Bounds from closed walks for the mass-imbalanced Hubbard model on the dice lattice at n = 1

Spin-½ electrons move on an infinite two-dimensional lattice with sites A, B and C in each cell. Each cell's bonds, with the far end's cell offset in brackets, are A–B, B–A(1,0), C–A(1,0), B–A(0,1), C–A(0,1), C–A(1,1). Coordination numbers are 6 for A, and 3 for B and C.

  H = Σ_bonds [−t↑ T↑_ij − t↓ T↓_ij] + Σ_sites U d_i,

with T↑_ij = c†_i↑ c_j↑ + h.c., T↓_ij = c†_i↓ c_j↓ + h.c., n_i = n_i↑ + n_i↓ and d_i = n_i↑ n_i↓. Here t↑ = 1, t↓ = 0.5 and U = 8. There is n = 1 electron per site, with any magnetization, and e is the ground-state energy per site. What do closed walks prove about e and ⟨d⟩?

Bounds are rounded outwards (lower ones down, upper ones up). Gaps come from the printed bounds, as does the percentage after “at least”, which is rounded down.

The Langer–Mattis bound. The lattice is bipartite, with A on one side and B and C on the other, so averaging over particle–hole conjugation makes every ⟨n_iσ⟩ = ½. Then b_iσ = (2n_i,−σ − 1)c_iσ has {b, b†} = 1 and ⟨{c, b†}⟩ = 0, so c and b obey Pauli's principle as two orbitals would. Since d = (c†b + b†c)/4 + n_σ/2, H is quadratic in them apart from U/4 per site, and a level ε of the spin-up hopping matrix gives the block [[ε, 4/3], [4/3, 0]] for spin up and 0.5 times that for spin down, with U shared in the ratio of the hoppings. Filling the negative levels gives
  e ≥ 2 − avg √(0.5625ε² + 4),
where avg is the mean over that matrix's spectrum. The Fermi sea of the mean hopping in a staggered magnetic field ±Δ has ⟨d_i⟩ = ¼ − m_i², m_i being its staggered shift of ⟨n_i↑⟩. With |U|m² ≥ 2Δm − Δ²/|U|,
  e ≤ 2 + Δ²/8 − avg √(0.5625ε² + Δ²).

At wave vector k the levels solve ε³ − (6 + 4 cos k₁ + 4 cos k₂ + 4 cos(k₁ − k₂))ε = 0. Let w count the walks of j steps to each site. Then Σw², averaged over the start, is M_2j = avg ε^2j.
  From A, by j:
    1: 1 on C(−1,−1), B(−1,0), C(−1,0), B(0,−1), C(0,−1), B. Σw² = 6.
    2: 6 on A; 2 on A(−1,0), A(−1,1), A(0,−1), A(0,1), A(1,−1), A(1,0). Σw² = 60.
    3: 10 on 6 sites; 4 on 6 sites; 2 on 12 sites. Σw² = 744.
    4: 60 on A; 32 on A(−1,0), A(−1,1), A(0,−1), A(0,1), A(1,−1), A(1,0); 8 on A(−2,1), A(−1,−1), A(−1,2), A(1,−2), A(1,1), A(2,−1); 4 on A(−2,0), A(−2,2), A(0,−2), A(0,2), A(2,−2), A(2,0). Σw² = 10224.
    5: 124 on 6 sites; 72 on 6 sites; 44 on 12 sites; 12 on 12 sites; 8 on 6 sites; 4 on 12 sites. Σw² = 148896.
    6: 744 on A; 480 on 6 sites; 192 on 6 sites; 120 on 6 sites; 24 on 12 sites; 8 on 6 sites. Σw² = 2250816.
  From B (and likewise C), by j:
    1: 1 on A, A(0,1), A(1,0). Σw² = 3.
    2: 3 on B; 2 on C(−1,0), C(0,−1), C; 1 on C(−1,−1), B(−1,0), B(−1,1), C(−1,1), B(0,−1), B(0,1), B(1,−1), C(1,−1), B(1,0). Σw² = 30.
    3: 10 on A, A(0,1), A(1,0); 4 on A(−1,1), A(1,−1), A(1,1); 2 on A(−1,0), A(−1,2), A(0,−1), A(0,2), A(2,−1), A(2,0). Σw² = 372.
    4: 30 on B; 24 on 3 sites; 16 on 6 sites; 14 on 3 sites; 6 on 6 sites; 4 on 6 sites; 2 on 12 sites. Σw² = 5112.
    5: 124 on 3 sites; 72 on 3 sites; 44 on 6 sites; 12 on 6 sites; 8 on 3 sites; 4 on 6 sites. Σw² = 74448.
    6: 372 on B; 320 on 3 sites; 240 on 6 sites; 212 on 3 sites; 128 on 6 sites; 96 on 6 sites; 60 on 6 sites; 56 on 6 sites; 24 on 3 sites; 16 on 6 sites; 12 on 12 sites; 8 on 3 sites; 4 on 12 sites. Σw² = 1125408.
So M_2 = (6 + 2 × 3)/3 = 4, M_4 = (60 + 2 × 30)/3 = 40, M_6 = (744 + 2 × 372)/3 = 496, M_8 = (10224 + 2 × 5112)/3 = 6816, M_10 = 99264 and M_12 = 1500544.

In x = ε², the square root has negative even derivatives and positive odd ones. So Gauss's quadrature overestimates its mean, and Radau's, with an extra node at x = 0, underestimates it.
  One Gauss node, at M_2: e ≥ 2 − √(0.5625 × 4 + 4) ≥ −0.5000.
  One Radau node, at M_4/M_2 = 10 with weight M_2²/M_4 = 0.4, and Δ = 3.8: 2 + 1.805 − (0.6) × 3.8 − (0.4)√(0.5625 × 10 + 14.44) gives e ≤ −0.2667.
More nodes are zeros of the orthogonal polynomials P_(j+1) = εP_j − a_j P_(j−1), with a_j = 4, 6, 4, 16/3, 11/3, 127/22. Each sum is of weight × square root, and its bound is certified from unrounded values.
  Gauss, to M_6: x² − 14x + 16 = 0 at 1.25544 and 12.74456; 0.76112 × 2.16937 + 0.23888 × 3.34198 ≈ 2.44948, so e ≥ −0.4495.
  Radau, to M_8, Δ = 3.7: 3x² − 58x + 208 = 0 at 4.75636 and 14.57697; 0.46154 × 3.70000 + 0.39194 × 4.04542 + 0.14652 × 4.67863 ≈ 3.97877, so e ≤ −0.2675.
  Gauss, to M_10: 3x³ − 69x² + 362x − 176 = 0 at 0.54058, 7.03676 and 15.42266; 0.60705 × 2.07463 + 0.28482 × 2.82102 + 0.10813 × 3.56023 ≈ 2.44785, so e ≥ −0.4479.
  Radau, to M_12, Δ = 3.7: 22x³ − 633x² + 5110x − 10096 = 0 at 2.93232, 9.69046 and 16.14995; 0.40254 × 3.70000 + 0.33743 × 3.91656 + 0.18406 × 4.37503 + 0.07597 × 4.77225 ≈ 3.97878, so e ≤ −0.2675.
Walks of 16, 24 or 32 steps give −0.4478 ≤ e ≤ −0.2675, in <0.1 s. By Radau's rule the lower formula is at most −0.4477.

Anderson's bound instead spreads one cell of H − μN over equivalent terms of an operator h on the sites B00 C00 A01 B01 A10 A11, numbered from 1, and takes its lowest level over all particle numbers. Sites are named by position, so B10 is site B of cell (1,0). The best weights, at μ = 4, round to
  h = −0.69(T↓_13 + T↓_34)/2 − 0.29(T↓_15 + T↓_46)/2 − 0.97 T↓_23 − 1.05(T↓_25 + T↓_26)/2 − 1.34(T↑_13 + T↑_34)/2 − 0.56(T↑_15 + T↑_46)/2 − 1.79 T↑_23 − 2.31(T↑_25 + T↑_26)/2 + 6.22 d_3 + 1.78(d_5 + d_6)/2 + 2.49(d_1 + d_4)/2 + 13.51 d_2 − 3.11 n_3 − 0.89(n_5 + n_6)/2 − 1.24(n_1 + n_4)/2 − 6.76 n_2.
With 0, 1, 2, … electrons the lowest levels are about 0.00, −7.83, −11.08, −11.90, −12.67, −13.18, −13.537, −13.18, −12.67, −11.89, −11.07, −7.82, 0.00. The proved minimum gives e ≥ [−13.5369 + 4 × 3]/3 = −0.5123.
Below, U varies, and the best bounds' gap is relative to |upper bound|.
U | Langer–Mattis | cluster | upper bound | gap
2 | −0.8417 | −1.1144 | −0.7195 | 17%
4 | −0.6611 | −0.8384 | −0.4766 | 39%
8 | −0.4478 | −0.5123 | −0.2675 | 67%
16 | −0.2608 | −0.2655 | −0.1387 | 88%
32 | −0.1377 | −0.1315 | −0.0700 | 88%
The cluster is better at U = 32. At large U the two formulas tend to −4.5/|U| and −2.25/|U|.

At U = 8, a Hartree–Fock state (local spins up to 0.48, a net spin of 0.17 per site) improves the upper bound to −0.2875, so at least 11% of the gap between the two 32-step bounds lies on the upper side. Thus −0.4478 ≤ e ≤ −0.2875. The lower bound comes from walks of 32 steps, by a separate certificate that is not shown. Since e is concave in U with slope ⟨d⟩, the chord to U = 32 gives ⟨d⟩ ≥ (−0.1315 + 0.2875)/24 ≥ 0.006, and that to U = 2 gives ⟨d⟩ ≤ (−0.2875 + 0.8417)/6 ≤ 0.093. Uncertified, the lower formula's slope is 0.038, and the best trial state has 0.031.